Six bosons on Haldane's sphere at 2l = 5 with Coulomb repulsion

N = 6 bosons share the 6 orbitals of one Landau level on a sphere, a finite shell with l = 5/2. That is one flux quantum above the value 2l = N − 2 of the Moore–Read ν = 1 state. With n_m the number of pairs of angular momentum 2l − m (m even), and Haldane's pseudopotentials V_m as coefficients,
H = 1.0451 n₀ + 0.4322 n₂ + 0.3559 n₄.
These are the rounded values for 1/r (in units of e²/εℓ) in the n = 0 Landau level, with r the chord in magnetic lengths ℓ and radius √(5/2). There is no neutralizing background. Bound the ground-state energy E.

Bounds are rounded outwards (lower ones down, upper ones up), and the certificate's constant down. Gaps come from the printed numbers.

The 3 numbers n_m ≥ 0 sum to 15. Spread evenly over the pair states they give 11.135, the mean energy of all 462 states. The occupations 200040 of the L_z orbitals give E ≤ 9.198. An unrestricted condensate (40 ms) gives E ≤ 9.802. The best vector in 32 occupation states (8 ms) gives E ≤ 8.287. Gaps to the best upper bound are given as shares of the 2.848 gained below that mean.

Minimizing ⟨H⟩ over mean n_m, under conditions that every state obeys, bounds E from below. The rank-k density multipole has the square G_k = 6 + 2 Σ R_k(m) n_m ≥ 0, where the 6j symbol in R_k(m) = 6(−1)^m{5/2 5/2 5−m; 5/2 5/2 k} makes it a polynomial in x = (5 − m)(6 − m)/17.5 − 1: R₁ = x, R₂ = (105 x² + 6 x − 35)/64.
With G₁ alone, the minimum 7.504 has n₀ = 5/3 and n₂ = 40/3, where R₁ ≈ 0.714, −0.314 and G₁ = 0. Dually, with rounded multipliers, every V_m ≥ 0.6194 + 0.5959 R₁, and Σ R_k n_m ≥ −3, so E ≥ 15·0.6194 − 3·0.5959 ≥ 7.503.
With G₁ and G₂ alone, the minimum 7.844 has n₀ = 50/21, n₂ = 34/3 and n₄ = 9/7, where R₂ ≈ 0.357, −0.414, 0.657 and G₁ = G₂ = 0. Dually, again with rounded multipliers, every V_m ≥ 0.6509 + 0.4638 R₁ + 0.1761 R₂, so E ≥ 15·0.6509 − 3·0.6399 ≥ 7.843.
Each row gives the bound, and the multipole that its minimum violates most, both from unrounded n_m.
conditions | E ≥ | gap | worst multipole | time
G_k, k ≤ 1 | 7.504 | 27% | G₂ = −3.9 | <1 ms
G_k, k ≤ 2 | 7.844 | 16% | all ≥ 0 | <1 ms
Onsager's choice, subtracting the potential's own multipole expansion, gives 7.178 (gap 39%).

A rounded certificate for the full linear program subtracts
0.232 G₁ + 0.088 G₂
from H, leaving the constant −1.92000 and pair energies ≥ 0.65081. So E ≥ 15·0.65081 − 1.92000 ≥ 7.842. The best trial state's excess of 0.445 over that sits, by unrounded values, in G₂ (88%) and G₁ (12%). The unrounded certificate, which isn't printed, proves the stronger 7.844.

In all, 7.844 ≤ E ≤ 8.287, with the lower bound from the unrounded certificate.

The mean n_m at each optimum, and the structure factor from all the unrounded n_m (uncertified):
m | x | spread evenly | linear program | best trial
0 | 0.71 | 7.86 | 2.38 | 3.28
2 | −0.31 | 5.00 | 11.33 | 9.02
4 | −0.89 | 2.14 | 1.29 | 2.70
G_k/6 for k = 1, …, 5, linear program: 0, 0, 2.38, 2.67, 1.76.
Best trial: 0.04, 0.74, 1.98, 2.26, 2.00.

Adding ⟨H⟩ ≤ 8.287 and extremizing each quantity proves that every ground state has 2.38 ≤ ⟨n₀⟩ ≤ 3.32, 8.72 ≤ ⟨n₂⟩ ≤ 11.34, 13.20 ≤ ⟨G₄⟩ ≤ 16.00 and G₁ ≤ 1.91. As L(L + 1) = 8.75 G₁, its angular momentum is L ≤ 3, out of a possible 15.